Nucleation of superconductivity at a surface in a reversing magnetic field

The linearized Ginzburg–Landau operator H = −∂²/∂x² + (−i∂/∂y − A(x))² acts in the continuum half-plane, with ∂ψ/∂x = 0 at x = 0. The field B = A′ is −2 for 0 < x < 0.5, −0.5 for 0.5 < x < 1 and 1 for x > 1, and A(0) = 0. Enclose E, the bottom of the spectrum.

Bounds are rounded outwards (lower ones down, upper ones up), and the least values of G and the parabolas' minima are rounded down. Gaps come from the printed numbers.

Here A = −2x, −½x − 0.75 and x − 2.25 in turn. For ψ = e^(iky)f(x), the potential for f is (A − k)², with lowest level E(k).

From above, take f = 63 − 4x − 4x² on 0 < x < 3.5, and 0 elsewhere.
x | ∫f² | ∫f′² | ∫Af² | ∫A²f²
0 to 0.5 | 57053/30 | 56/3 | −56129/60 | 129823/210
0.5 to 1 | 49913/30 | 152/3 | −149259/80 | 2352957/1120
1 to 3.5 | 18875/6 | 3880/3 | −6875/4 | 395625/224
The best k is ⟨A⟩ ≈ −0.6735, with energy 0.2030 + 0.6683 − 0.4536, so E ≤ 0.418.

At k = −0.7, for any continuous F, expanding ∫(f′ + Ff)² ≥ 0 bounds E(k) by the least of G = F′ − F² + (A + 0.7)².
x | F | G | least
0 to 0.25 | 0.24x | 0.73 − 2.8x + 3.9424x² | 0.276
0.25 to 0.5 | −0.01 + 0.28x | 0.7699 − 2.7944x + 3.9216x² | 0.272
0.5 to 0.75 | 0.03 + 0.2x | 0.2016 + 0.038x + 0.21x² | 0.273
0.75 to 1 | 0.06 + 0.16x | 0.1589 + 0.0308x + 0.2244x² | 0.308
1 to 1.25 | −0.06 + 0.28x | 2.6789 − 3.0664x + 0.9216x² | 0.285
1.25 to 1.5 | −0.26 + 0.44x | 2.7749 − 2.8712x + 0.8064x² | 0.282
1.5 to 1.75 | −0.38 + 0.52x | 2.7781 − 2.7048x + 0.7296x² | 0.279
1.75 to 2 | −0.38 + 0.52x | 2.7781 − 2.7048x + 0.7296x² | 0.271
2 to 2.25 | −0.38 + 0.52x | 2.7781 − 2.7048x + 0.7296x² | 0.286
2.25 to 2.5 | −0.2 + 0.44x | 2.8025 − 2.924x + 0.8064x² | 0.305
above 2.5 | −1.6 + x | 0.8425 + 0.1x | 1.092
The boundary term has the right sign, as F(0) = 0 ≥ 0, so E(−0.7) ≥ 0.271, against an uncertified estimate of 0.378.

Outside −3.75 ≤ k ≤ 2.5, |A − k| ≥ 2.5 for 0 ≤ x ≤ 1. Any zero of A − k then has 2.5 magnetic lengths of uniform field on each side. Cut out with Neumann ends, that oscillator starts above 0.98|B|, and the potential is higher everywhere else, so E(k) ≥ 0.98. In between, E(k) − k² is a minimum of functions linear in k, so it's concave and lies above its chords. Fine step potentials bound E(k) at each node:
k | E(k) ≥ | parabola below E back to the last node (rounded) | its minimum
−3.75 | 8.809 | – | –
−0.8 | 0.382 | k² + 1.6934k + 1.0967 | 0.379 at −0.85
−0.6 | 0.389 | k² + 1.4350k + 0.8900 | 0.375 at −0.72
0 | 0.724 | k² + 1.1583k + 0.7240 | 0.388 at −0.58
1.2 | 0.999 | k² − 0.9708k + 0.7240 | 0.488 at 0.49
2.5 | 0.999 | k² − 3.7000k + 3.9990 | 0.576 at 1.85
The weakest stretch, −0.8 to −0.6, gives E ≥ 0.375.

Finite elements at k = −0.723 give E ≤ 0.377243. Adding nodes where the bound is weakest, with each E(k) bounded to five places:
nodes | weakest k | lower | gap/max abs(B) | seconds
2 | −2e-4 | −5.3 | 2.8 | 0.5
4 | −0.80 | 0.08 | 0.15 | 0.8
7 | −0.71 | 0.37710 | 7.2e-5 | 1
9 | −0.72 | 0.377175 | 3.4e-5 | 2
With 9 nodes, the parabolas stay above the unrounded upper bound outside [−0.74, −0.7], so any minimizing k lies there.

At k = −0.723, ⟨x⟩ ≈ 0.97, ⟨(A − k)²⟩ ≈ 0.185 and E″ ≈ 1.7, and the regions hold 0.30225, 0.26877 and 0.42898 of the state (uncertified). The band dips at least 0.622 below the bulk Landau level 1.